Choosing moments to bound the energy of an acyclic C₁₄H₁₆ hydrocarbon in the Pariser–Parr–Pople model

The molecule is C₁₄H₁₆, with the SMILES C=CC(=C)C=CC(C=C)=C(C=C)C=C. Its 14 carbons, numbered in that order, have one π orbital each, and the 13 bonds are 1–2–3–4, 5–6–7–8–9, 10–11–12, 13–14, 3–5, 7–10 and 10–13. The Hamiltonian is H = −t Σ hᵢⱼ + U Σ nᵢ↑nᵢ↓ + Σ Vᵢⱼ(nᵢ − 1)(nⱼ − 1), where hᵢⱼ = Σσ (c†ᵢσ cⱼσ + h.c.) hops along a bond. Here t = 2.4 eV and U = 11.26 eV. The geometry is idealized as flat, with bonds of 1.4 Å and 120° angles; 1–2–3–5, 2–3–5–6, 3–5–6–7, 5–6–7–10, 6–7–8–9, 6–7–10–11, 7–10–11–12 and 7–10–13–14 are trans. The last sum has each pair of atoms once. At r Å apart, Vᵢⱼ is Ohno's form U/√(1 + (Ur/14.4)²) rounded to 0.01 eV, which at the shortest distances gives 7.59 eV at 1.40 Å, 5.25 eV at 2.425 Å and 4.68 eV at 2.80 Å.

E₀ is the lowest energy of this finite lattice model with 14 π electrons. Which of 10 families of constraints raise a lower bound on it most cheaply?

Bounds are rounded outwards (lower ones down, upper ones up), and in the table of candidates, shares between 1.5% and 2% are rounded down. Unless stated otherwise, gaps and percentages come from the printed numbers.

The Hückel levels are ±5.2845, ±4.5608, ±3.4535, ±2.4000 (twice), ±1.5200 and ±0.6294 eV, so 14 free electrons close a shell below a gap of 1.2588 eV, at a total of −40.50 eV. With the interaction, the best determinant found, which breaks spin symmetry with |n↑ − n↓| up to 0.49, gives E₀ ≤ −26.382 eV, and a matrix-product state of bond dimension 200 gives E₀ ≤ −28.564 eV. Their difference, 2.182 eV, serves as the correlation energy.

A ground state makes the matrix ⟨A†B⟩ positive semidefinite for A, B in any list of operators, and has ⟨A†(Σnᵢ − 14)⟩ = 0, so the least ⟨H⟩ under these conditions is a lower bound. The first list has 1, cᵢσ, nᵢ, nᵢ↑nᵢ↓, cᵢ↑cᵢ↓, the spins Sᵢ and their adjoints. Averaging over spin rotations and particle–hole conjugation leaves 427 unknown moments, and the bound is −40.497 eV, which up to rounding is no better than dropping the interaction. No state has the optimal moments found. They make atom 2 empty, single and double with probabilities p₀ = 0.000, p₁ = 1.000 and p₂ = 0.000, for which Cauchy–Schwarz limits √(⟨h₁₂⟩² + ⟨h₂₃⟩²) to √(8p₁)(√p₀ + √p₂) = 0.00, yet they have √(1.824² + 0.805²) = 1.99.

At atom 3 the equations of motion are
  [c₃↑, H] = −2.4c₂↑ − 2.4c₄↑ − 2.4c₅↑ + 11.26n₃↓c₃↑ + φc₃↑,
  [n₃↓c₃↑, H] = 11.26n₃↓c₃↑ + φn₃↓c₃↑ − 2.4(n₃↓c₂↑ − S⁻₃c₂↓ + c†₂↓c₃↑c₃↓) − 2.4(n₃↓c₄↑ − S⁻₃c₄↓ + c†₄↓c₃↑c₃↓) − 2.4(n₃↓c₅↑ − S⁻₃c₅↓ + c†₅↓c₃↑c₃↓),
where φ = 7.59(n₂ − 1) + 7.59(n₄ − 1) + 7.59(n₅ − 1) + 5.25(n₁ − 1) + … is the potential of the other atoms.
They suggest some of these 10 candidates, each taken together with adjoints, spin-rotated images and i ↔ j:
- Hubbard operators: nᵢ↓cᵢ↑ on the 14 atoms
- spin-flip hops: c†ᵢ↑cⱼ↓ on the 13 bonds
- singlet pairs: cᵢ↑cⱼ↓ − cᵢ↓cⱼ↑ on the 13 bonds
- spin-dressed electrons: Sᶻᵢcⱼ↑ + S⁻ᵢcⱼ↓ on the 13 bonds
- charge-dressed electrons: nᵢcⱼ↑ on the 13 bonds
- spin twists: Sᵢ×Sⱼ on the 13 bonds
- spin-dressed Hubbard operators: Sᶻᵢ(nⱼ↓ − ½)cⱼ↑ + S⁻ᵢ(nⱼ↑ − ½)cⱼ↓ on the 13 bonds
- distant pair dressings: c†ₖ↓cᵢ↑cᵢ↓ on the 15 pairs i, k two bonds apart
- distant pairs: cᵢσ cₖσ′ on the 15 pairs i, k two bonds apart
- two-site density matrices: ρ ⪰ 0 on the 13 bonds

Each round tries every candidate left. The table gives the share of the remaining gap that it closes, and in brackets the moments that it adds. Of those that close at least 2% and a third of the round's largest share, the best per added moment is kept. A row ends when its family is kept, and too large means over 3500 moments. Nothing tried in round 6 reaches 2%, so we stop there. Figures for sets whose bounds aren't printed use unrounded values.

candidate | round 1 | round 2 | round 3 | round 4 | round 5 | round 6
Hubbard operators | 58% (133) | 43% (120)
spin-flip hops | 14% (156) | 10% (156) | 0% (156) | 0% (156) | 1.6% (141) | 0.2% (141)
singlet pairs | 36% (78) | 9% (78) | 0% (78) | 0% (78) | 0% (63) | 0% (63)
spin-dressed electrons | 0% (310) | 31% (297) | 18% (453) | 22% (705)
charge-dressed electrons | 49% (310) | 26% (297) | 42% (453)
spin twists | 0% (78) | 5% (78) | 0% (78) | 0% (78) | 1% (78) | <0.1% (63)
spin-dressed Hubbard operators | 0% (340) | 13% (327) | 11% (453) | 8% (705) | 6% (942)
distant pair dressings | 0% (404) | 1% (404) | 5% (584) | 4% (910) | 1.8% (1172) | too large
distant pairs | 0% (420) | 1% (420) | 0% (390) | 0% (390) | 0.2% (390) | 0% (390)
two-site density matrices | 31% (13)

round | added | moments | largest block | seconds for the kept set | E₀ ≥ | gap/correlation energy
1 | two-site density matrices | 440 | 15 | 0.3 | −36.755 | 375%
2 | Hubbard operators | 560 | 28 | 0.4 | −33.255 | 215%
3 | charge-dressed electrons | 1013 | 54 | 1.3 | −31.275 | 124%
4 | spin-dressed electrons | 1718 | 80 | 3.9 | −30.680 | 97%
5 | spin-dressed Hubbard operators | 2660 | 106 | 14 | −30.544 | 91%

The spin-dressed electrons work together with the two-site density matrices: they raise the bound by under 0.001 eV in round 1, but by 2.512 eV in round 2. Once the two-site density matrices are in, the gain from singlet pairs falls from 4.277 eV to 0.749 eV. Leaving one family out of the final set multiplies its gap by 1.01 (two-site density matrices), 1.61 (Hubbard operators), 1.71 (charge-dressed electrons), 1.25 (spin-dressed electrons) and 1.07 (spin-dressed Hubbard operators).

Here are some uncertified moments of the optima found, beside the trial state's. Spin correlations are left out where the energy needn't fix them yet.

moment | round 1 | round 2 | round 5 | trial state
⟨n₁↑n₁↓⟩ | 0.113 | 0.166 | 0.159 | 0.159
⟨n₂↑n₂↓⟩ | 0.113 | 0.185 | 0.185 | 0.180
⟨n₃↑n₃↓⟩ | 0.071 | 0.204 | 0.203 | 0.198
⟨n₄↑n₄↓⟩ | 0.065 | 0.142 | 0.137 | 0.151
⟨n₅↑n₅↓⟩ | 0.072 | 0.187 | 0.187 | 0.177
⟨h₁₂⟩ | 1.673 | 1.732 | 1.726 | 1.740
⟨h₂₃⟩ | 1.054 | 0.819 | 0.735 | 0.697
⟨h₃₄⟩ | 1.335 | 1.478 | 1.449 | 1.565
⟨h₃₅⟩ | 1.029 | 0.946 | 0.944 | 0.775
⟨h₅₆⟩ | 1.405 | 1.467 | 1.453 | 1.536
⟨S₁·S₂⟩ | – | – | −0.429 | −0.442
⟨S₂·S₃⟩ | – | – | −0.086 | −0.076
⟨S₃·S₄⟩ | – | – | −0.323 | −0.366
⟨S₃·S₅⟩ | – | – | −0.138 | −0.097

The mean occupations per one-electron orbital, each rounded on its own, are:

level | round 1 | round 2 | round 5 | trial state
−5.2845 | 1.997 | 1.995 | 1.985 | 1.974
−4.5608 | 1.990 | 1.991 | 1.976 | 1.962
−3.4535 | 1.964 | 1.984 | 1.963 | 1.934
−2.4000 | 1.998 | 1.963 | 1.947 | 1.929
−1.5200 | 1.984 | 1.922 | 1.891 | 1.878
−0.6294 | 1.962 | 1.708 | 1.718 | 1.744
0.6294 | 0.038 | 0.292 | 0.282 | 0.256
1.5200 | 0.016 | 0.078 | 0.108 | 0.122
2.4000 | 0.002 | 0.037 | 0.053 | 0.071
3.4535 | 0.036 | 0.016 | 0.037 | 0.066
4.5608 | 0.010 | 0.009 | 0.025 | 0.038
5.2845 | 0.003 | 0.005 | 0.015 | 0.026

With the multipliers checked in interval arithmetic, the families kept give −30.544 ≤ E₀ ≤ −28.564 eV. For the plain Hubbard model on the same graph, in units of t, here is the bracket with the first list and Hubbard operators, and the share of it that one more family closes.

model | Hubbard, U = 1t | Hubbard, U = 2t | Hubbard, U = 4t
E₀ ≤ | −13.690 | −11.126 | −7.614
E₀ ≥ | −13.896 | −11.708 | −8.728
spin-flip hops | 0% | 0% | 0%
singlet pairs | 0% | 0% | 0%
spin-dressed electrons | 55% | 56% | 56%
charge-dressed electrons | 24% | 20% | 19%
spin twists | 0% | 0% | 0%
spin-dressed Hubbard operators | 26% | 26% | 32%
distant pair dressings | 12% | 7% | 3%
distant pairs | 0% | 0% | 0%
two-site density matrices | 0% | 0% | 0%